Four electrons on a sphere

Four electrons move on a continuous sphere of radius R = 0.5 bohr. In units of R and ħ²/mR², and with angular momenta l, H = Σ½lᵢ² + ΣV over six pairs, with V = 0.5/r along the chord r. E is the lowest level of symmetry ¹Dᵉ.

Bounds are rounded outwards (lower ones down, upper ones up). Gaps come from the printed numbers.

Shells l = 0, 1, 2, 3, … have energies 0, 1, 3, 6, … This symmetry first occurs in the configuration s²p², and has 1, 1, 3, 1, 1, 6, 4, … multiplets at kinetic energies 2, 4, 5, 6, 7, 8, 9, … So r ≤ 2 gives E ≥ 2 + 6 × 0.25 = 3.5.

In Legendre polynomials 1/r = ΣPₖ and r = 4/3 − (4/5)P₁ − (4/21)P₂ − … By exchange symmetry and angular momentum J, that state and the first of some other symmetries have these numbers of pairs.
pair | J | ⟨1/r⟩ = ⟨P₀⟩ + ⟨P₁⟩ + … | ⟨r⟩ | ¹Dᵉ | ³Pᵉ | ¹Sᵉ | ³D°
s², symmetric | 0 | 1 | 4/3 | 1 | 1 | 1 | 0
sp, antisymmetric | 1 | 1 − 1/3 = 2/3 | 8/5 | 3 | 3 | 3 | 5/2
sp, symmetric | 1 | 1 + 1/3 = 4/3 | 16/15 | 1 | 1 | 1 | 1/2
p², antisymmetric | 1 | 1 + 0 − 1/5 = 4/5 | 48/35 | 0 | 1 | 0 | 3/2
p², symmetric | 0 | 1 + 0 + 2/5 = 7/5 | 44/35 | 0 | 0 | 1 | 0
p², symmetric | 2 | 1 + 0 + 1/25 = 26/25 | 232/175 | 1 | 0 | 0 | 3/2
For ¹Dᵉ, first order is 2 + 0.5 × (1.0000 + 2.0000 + 1.3333 + 1.0400), so E ≤ 4.687. Bazley's V ≥ Π(ΠV⁻¹Π)⁻¹Π, with Π projecting on this configuration, puts 1/⟨r⟩ for ⟨1/r⟩, giving 2 + 0.5 × (0.7500 + 1.8750 + 0.9375 + 0.7543) ≈ 4.158, but the untouched levels start at 4, so only that much is proved.

Projecting V + c on all products under a kinetic cut leaves the others above cut − 6c. For example 1/(V + 3.9) ≈ 0.229 − 0.0208P₁ − 0.0170P₂ − 0.0143P₃ − … Against Rayleigh–Ritz there, relative to the Coulomb shift 2.59:
cut | multiplets | c | lower | upper | gap | time
5 | 2 | 0 | 4.250 | 4.674 | 16% | 10 ms
8 | 7 | 0.5 | 4.442 | 4.614 | 6.6% | 50 ms
10 | 17 | 0.9 | 4.471 | 4.606 | 5.2% | 0.096 s
14 | 40 | 1.5 | 4.505 | 4.594 | 3.4% | 0.21 s
20 | 90 | 2.5 | 4.525 | 4.589 | 2.5% | 0.63 s
28 | 226 | 3.9 | 4.539 | 4.585 | 1.8% | 3.8 s
At the last cut c = 0 would give 4.502. Altogether 4.539 ≤ E ≤ 4.585. In the trial state's main configurations, the projected (and trial) state has weight 0.981 (0.977) in s²p², 0.010 (0.012) in sp²d, 0.004 (0.005) in p⁴, 0.001 (0.002) in s²d² and 0.001 (0.002) in s²pf, and its pairs average P₁ ≈ −0.144 (−0.146), P₂ ≈ −0.010 (−0.013) and P₃ ≈ −0.005 (−0.006).

The same method encloses those other symmetries' lowest levels.
symmetry | first in | first order | lowest level | against E
³Pᵉ | s²p² | 2 + 0.5 × (1.0000 + 2.0000 + 1.3333 + 0.8000) ≈ 4.567 | [4.441, 4.486] | 0.053 to 0.144 below
¹Sᵉ | s²p² | 2 + 0.5 × (1.0000 + 2.0000 + 1.3333 + 1.4000) ≈ 4.867 | [4.661, 4.737] | 0.076 to 0.198 above
³D° | sp³ | 3 + 0.5 × (1.6667 + 0.6667 + 1.2000 + 1.5600) ≈ 5.547 | [5.414, 5.451] | 0.829 to 0.912 above